Delsarte–Yudin bounds for 41 particles on the sphere S² with the logarithmic repulsion −ln r

N = 41 classical particles lie on the unit sphere in ℝ³, and r is the chord between two. The energy E sums −ln r over all 820 pairs, and E₀ is its minimum.

Bounds are rounded outwards (lower ones down, upper ones up). Gaps come from the printed bounds, and shares of the gap are rounded so that they add up.

With t = x·y = 1 − r²/2, a pair has f(t) = −½ ln(2 − 2t). The zonal polynomials of S² are P₁ = t, P₂ = (3t² − 1)/2, P₃ = (5t³ − 3t)/2, P₄ = (35t⁴ − 30t² + 3)/8, P₅ = (63t⁵ − 70t³ + 15t)/8, P₆ = (231t⁶ − 315t⁴ + 105t² − 5)/16, P₇ = (429t⁷ − 693t⁵ + 315t³ − 35t)/16, … By the addition theorem, each structure factor S_k = 1 + (2/41) Σ_pairs P_k(t) is a sum of squares. For h = Σ c_k P_k,
E = 840.5 c₀ − 20.5 h(1) + Σ_pairs (f − h) + 20.5 Σ_(k≥1) c_k S_k,
so E₀ ≥ 840.5 c₀ − 20.5 h(1) if h ≤ f and c₁, c₂, … ≥ 0.

Where should h touch f? The uniform moments are ⟨t^j⟩ = 0, 1/3, 0, 1/5, 0, 1/7, 0, 1/9, 0, … If S₁ to S_m vanished, a particle's 40 partners would have Σ t^j = 41⟨t^j⟩ − 1 = −1, 38/3, −1, 36/5, −1, 34/7, −1, 32/9, −1, … up to j = m. Rule m, the Gauss or Radau quadrature for these sums, puts w partners at each root t of a polynomial. As f's derivatives are nonnegative, its Hermite interpolant there is an h ≤ f. Each has c_k ≥ 0, and proves E₀ ≥ 20.5 Σ w f. The last column is the rule's own 1 + Σ w P_(m+1)(t), which no real configuration can make negative. The table skips some m, and its entries are calculated from the unrounded t and w.
m | polynomial | t (w) | f(t) | lower bound | S_(m+1)
1 | 40t + 1 | −1/40 (40) | −0.3589 | −294.4 | −19
2 | (t + 1)(117t − 35) | −1 (9.98), 0.299 (30.02) | −0.6931, −0.1688 | −245.8 | −20
3 | 111t² + 6t − 35 | −0.589 (19.93), 0.535 (20.07) | −0.5782, 0.03645 | −221.3 | −14
4 | (t + 1)(175t² − 58t − 35) | −1 (4.42), −0.311 (20.39), 0.643 (15.19) | −0.6931, −0.4821, 0.1679 | −212.0 | −14
7 | 875t⁴ + 140t³ − 690t² − 60t + 63 | −0.868 (6.8), −0.370 (12.77), 0.282 (12.89), 0.796 (7.53) | −0.6589, −0.5040, −0.1812, 0.4484 | −202.47 | −7.7
8 | (t + 1)(1323t⁴ − 308t³ − 882t² + 132t + 63) | −1 (1.54), −0.737 (8.62), −0.214 (12.1), 0.371 (11.15), 0.813 (6.59) | −0.6931, −0.6226, −0.4437, −0.1150, 0.4923 | −201.834 | −6.6
9 | 1008t⁵ + 315t⁴ − 980t³ − 210t² + 180t + 15 | −0.914 (4.44), −0.577 (9.02), −0.079 (10.9), 0.435 (9.66), 0.823 (5.99) | −0.6712, −0.5744, −0.3845, −0.06151, 0.5202 | −201.541 | −3.4
10 | (t + 1)(2541t⁵ + 105t⁴ − 2310t³ − 70t² + 385t + 5) | −1 (0.95), −0.834 (5.55), −0.479 (8.75), −0.013 (10), 0.459 (8.96), 0.826 (5.79) | −0.6931, −0.6500, −0.5424, −0.3530, −0.03938, 0.5289 | −201.472 | 1.0
At m = 11, the rule has a root outside (−1, 1). Rule 10 has S₁₂ = 12, S₁₃ = −1.1, S₁₄ = −2.6, S₁₅ = 0.28, S₁₆ = 0.49.

For an explicit h of degree 7, round the nodes to −0.9, −0.9, −0.4, −0.4, 0.3, 0.3, 0.8, 0.8 (doubled where h is tangent). Calculated unrounded and shown to 5 decimals, f's divided differences are
order 0: −0.6675, −0.6675, −0.51481, −0.51481, −0.16824, −0.16824, 0.45815, 0.45815
order 1: 0.26316, 0.30538, 0.35714, 0.49511, 0.71429, 1.25276, 2.5
order 2: 0.08445, 0.10352, 0.19709, 0.31312, 1.07695, 2.49447
order 3: 0.03815, 0.07797, 0.16575, 0.63653, 2.83504
order 4: 0.03319, 0.07315, 0.39232, 1.83209
order 5: 0.0333, 0.18775, 1.19981
order 6: 0.09085, 0.59533
order 7: 0.29675
h = −0.6675 + 0.26316(t + 0.9) + 0.08445(t + 0.9)² + 0.03815(t + 0.9)²(t + 0.4) + 0.03319(t + 0.9)²(t + 0.4)² + 0.0333(t + 0.9)²(t + 0.4)²(t − 0.3) + 0.09085(t + 0.9)²(t + 0.4)²(t − 0.3)² + 0.29675(t + 0.9)²(t + 0.4)²(t − 0.3)²(t − 0.8)
= −0.3486 + 0.50207t + 0.28889t² + 0.15533t³ − 0.10988t⁴ + 0.01914t⁵ + 0.44695t⁶ + 0.29675t⁷
= −0.21043 + 0.70239 P₁ + 0.34264 P₂ + 0.19654 P₃ + 0.11419 P₄ + 0.0633 P₅ + 0.03096 P₆ + 0.01107 P₇.
Here f − h = (t + 0.9)²(t + 0.4)²(t − 0.3)²(t − 0.8)² f⁽⁸⁾(ξ)/40320 ≥ 0, h(1) = 1.2507 and E₀ ≥ −202.6.

Rule 10 violates S₁₃ ≥ 0. Linear programs go further, with h ≤ f proved in interval arithmetic.
degree | k > 10 held at S_k ≈ 0 | nearest shells t (w) with w ≥ 0.01, uncertified | lower bound | next S_k ≤ −0.002 (k ≤ 30) | seconds
13 | 13 | −0.011 (9.96), 0.46 (8.94), 0.826 (5.79) | −201.471 | S₁₄ = −3.7 | 0.07
14 | 13, 14 | 0.013 (9.12), 0.464 (8.77), 0.827 (5.76) | −201.464 | S₁₅ = −3.3 | 0.07
15 | 13, 14, 15 | 0.072 (6.39), 0.47 (8.5), 0.827 (5.74) | −201.4579 | S₁₆ = −3.9 | 0.08
16 | 13, 14, 15, 16 | 0.195 (3.4), 0.48 (7.91), 0.828 (5.7) | −201.4508 | S₁₇ = −3.6 | 0.08
30 | 13, 14, 15, 16, 17, 18, 19, 22, 26, 27, 28, 29, 30 | 0.375 (4.73), 0.519 (4.87), 0.829 (5.63) | −201.4404 | – | 0.2

The best of 1000 numerical descents has, numerically, the point group D3h, 7 kinds of site and the Delaunay coordinations 5 (×12), 6 (×29), with t from −1 to 0.852. Its verified energy gives −201.4404 ≤ E₀ ≤ −201.3592. Random positions average −158.38, so the correlation energy (the amount that the upper bound saves) is 42.98. Relative to the correlation energy, the gap is 216% at degree 1, 103% at 2, 46% at 3, 25% at 4, 2.6% at 7, 1.1% at 8, 0.42% at 9, 0.26% at 10, 0.26% at 13, 0.24% at 14, 0.23% at 15, 0.21% at 16 and 0.19% at 30.

Of the remaining gap of 0.0812, Σ (f − h) supplies 44.9% (all shares are uncertified, and from unrounded values). Here the trial's pairs are assigned to the relaxed optimum's nearest shell in t, for the first 7 of 13:
r | partners, relaxed | partners, trial | share of gap
0.586 | 5.63 | 5.71 | 43.0%
0.981 | 4.87 | 5.12 | 1.4%
1.118 | 4.73 | 1.9 | under 0.1%
1.163 | 0.014 | 2.93 | under 0.1%
1.410 | 7.43 | 6.73 | 0.3%
1.552 | 3.39 | 4.24 | 0.2%
1.705 | 1.94 | 1.32 | under 0.1%
The S_k supply 55.1%, with 19.9% from those that the next table leaves out. Forbidding P_k at degree 30 adds the last column to the relative gap. A 0 means zero within the solvers' tolerance.
k | c_k | relaxed S_k | trial S_k | share of gap | loss
1 | 0.713 | 0 | 0 | 0% | 684%
2 | 0.358 | 0 | 4.1×10⁻⁵ | 0.4% | 185%
6 | 0.0491 | 0 | 0.0080 | 9.9% | 9.3%
8 | 0.0130 | 0 | 0.023 | 7.7% | 2.0%
9 | 0.00512 | 0 | 0.0022 | 0.3% | 0.78%
10 | 0.00129 | 0 | 0.15 | 4.8% | 0.10%
11 | 0 | 3.1 | 4.0 | 0% | 0
12 | 0 | 7.0 | 5.0 | 0% | 0
13 | 0.000412 | 0 | 0.30 | 3.1% | 0.026%
15 | 0.000794 | 0 | 0.45 | 9.0% | 0.029%

No slack term can exceed the gap, so a ground state has every r ≥ 0.33 (by interval bounds on the last f − h; the trial's least is 0.544) and S₁ ≤ 0.0812/(20.5c₁) ≤ 0.0056, or |Σx| ≤ 0.48.